A Landau-level droplet of 16 bosons at L = 39 with contact repulsion: bounds from smaller clusters

16 bosons in the plane are restricted to one Landau level, with orbitals of angular momentum 0, 1, 2, … and total angular momentum L = 39, which leaves 26,694 states. A pair of relative angular momentum m (even) has the energy V_m = 1 at m = 0 and 0 beyond. Bound the least interaction energy E.

Bounds are rounded outwards (lower ones down, upper ones up), the certificate's constant down, and the first term of each S(x) up. Gaps come from the printed numbers.

The energy is Σ V_m n_m, where n_m ≥ 0 is the mean number of pairs with that m, so conditions on the n_m bound it from below. The m of the 120 pairs sum to 16/2 times the part of L that isn't in the centre of mass, so Σ m n_m ≤ 16·39/2 = 312, a mean m ≤ 13/5. That allows n₂ = 120, so it gives only E ≥ 0.

The guiding-centre structure factor at wave number √x is a mean square. Averaged over directions, that says S(x) = 8 exp(x/2) + Σ n_m L_m(x) ≥ 0, with Laguerre's L_m. With the first term rounded up, that optimum has S(1.5) ≈ 16.94 + 120·(−0.875) ≈ −88.1. Imposing it at 19 points up to x = 5 gives 26.67, at n₀ ≈ 26.67, n₂ ≈ 65.08, n₆ ≈ 22.08 and n₈ ≈ 6.17 (rounded afterwards). The rounded certificate is V_m ≥ 0.5218 − 0.0925 m + 0.415 L_m(1.2) + 0.0625 L_m(1.5) for m = 0, 2, …, 38, so E ≥ 120·0.5218 − 0.0925·312 − 0.415·14.58 − 0.0625·16.94 ≥ 26.64. The unrounded certificate, which isn't printed, proves the stronger 26.67.

Clusters give another bound. Let e_k(M) be the least energy of k particles with angular momentum M. Any k of the 16 have the same energy per pair as the whole, and a mean internal M ≤ 39(k − 1)/15, so the lower convex hull of e_k over all M ≤ 39 bounds that energy. Only M near the mean are listed, but the hull also takes in the others, bounded by diagonalization or by the hull for k − 1.
k = 3, mean M ≤ 26/5: for M = 1 to 10, e₃ ≥ 3, 1.5, 0.75, 0.75, 0.75, 0, 0, 0, 0, 0. The one internal state at M = 3 has (3 V₀ + 9 V₂)/4. The hull rests on M = 3 and 6, so E ≥ (120/3)·[(4/15)·0.75 + (11/15)·0] ≥ 8.00.
k = 4, mean M ≤ 39/5: for M = 3 to 12, e₄ ≥ 3, 2, 1.9999, 1.3818, 1.3749, 0.6635, 0.6635, 0.6635, 0.6635, 0. The hull rests on M = 4 and 8, so E ≥ (120/6)·[(1/20)·2 + (19/20)·0.6635] ≥ 14.60.
k = 5, mean M ≤ 52/5: for M = 6 to 15, e₅ ≥ 3.7499, 3.547, 2.3764, 2.2579, 1.8005, 1.8005, 1.2296, 1.2296, 1.2296, 0.6294. The hull rests on M = 10 and 12, so E ≥ (120/10)·[(4/5)·1.8005 + (1/5)·1.2296] ≥ 20.23.
k = 6, mean M ≤ 13: for M = 8 to 18, e₆ ≥ 5.2123, 4.5863, 3.87, 3.8344, 3.1281, 3.1281, 2.6938, 2.1429, 2.1429, 2.1429, 1.7095. The hull rests on M = 12 and 15, so E ≥ (120/15)·[(2/3)·3.1281 + (1/3)·2.1429] ≥ 22.39.
k = 7, mean M ≤ 78/5: for M = 11 to 20, e₇ ≥ 6.4215, 5.7553, 5.7553, 4.9103, 4.4471, 4.4471, 3.9812, 3.4194, 3.4194, 2.9656. The hull rests on M = 15 and 18, so E ≥ (120/21)·[(4/5)·4.4471 + (1/5)·3.4194] ≥ 24.23.

From above, the best single configuration, in the orbitals 0³ 3¹³ (exponents are occupations), has n₀, n₂, …, n₁₄ ≈ 37.13, 43.88, 14.63, 24.38, 0, 0, 0, 0 and, from all its unrounded n_m, E ≤ 37.13. Diagonalization gives 30.17, 55.50, 8.68, 19.95, 5.32, 0.26, 0.11, 0.002 and E ≤ 30.18.
bound | largest matrix | E ≥ | gap/30.18 | time
pairs | 1 | 0.00 | 100% | –
pairs and S(x) | 1 | 26.67 | 12% | 20 ms
k = 3 | 14 | 8.00 | 73% | 10 ms
k = 4 | 34 | 14.60 | 52% | 10 ms
k = 5 | 101 | 20.23 | 33% | 20 ms
k = 6 | 331 | 22.39 | 26% | 60 ms
k = 7 | 1175 | 24.23 | 20% | 1 s

For L = 36 to 41, the best of these methods, rerun at each L, put E in [28.89, 32.47], [28.15, 32.40], [27.41, 31.23], [26.67, 30.18], [25.93, 29.85], [25.19, 29.27].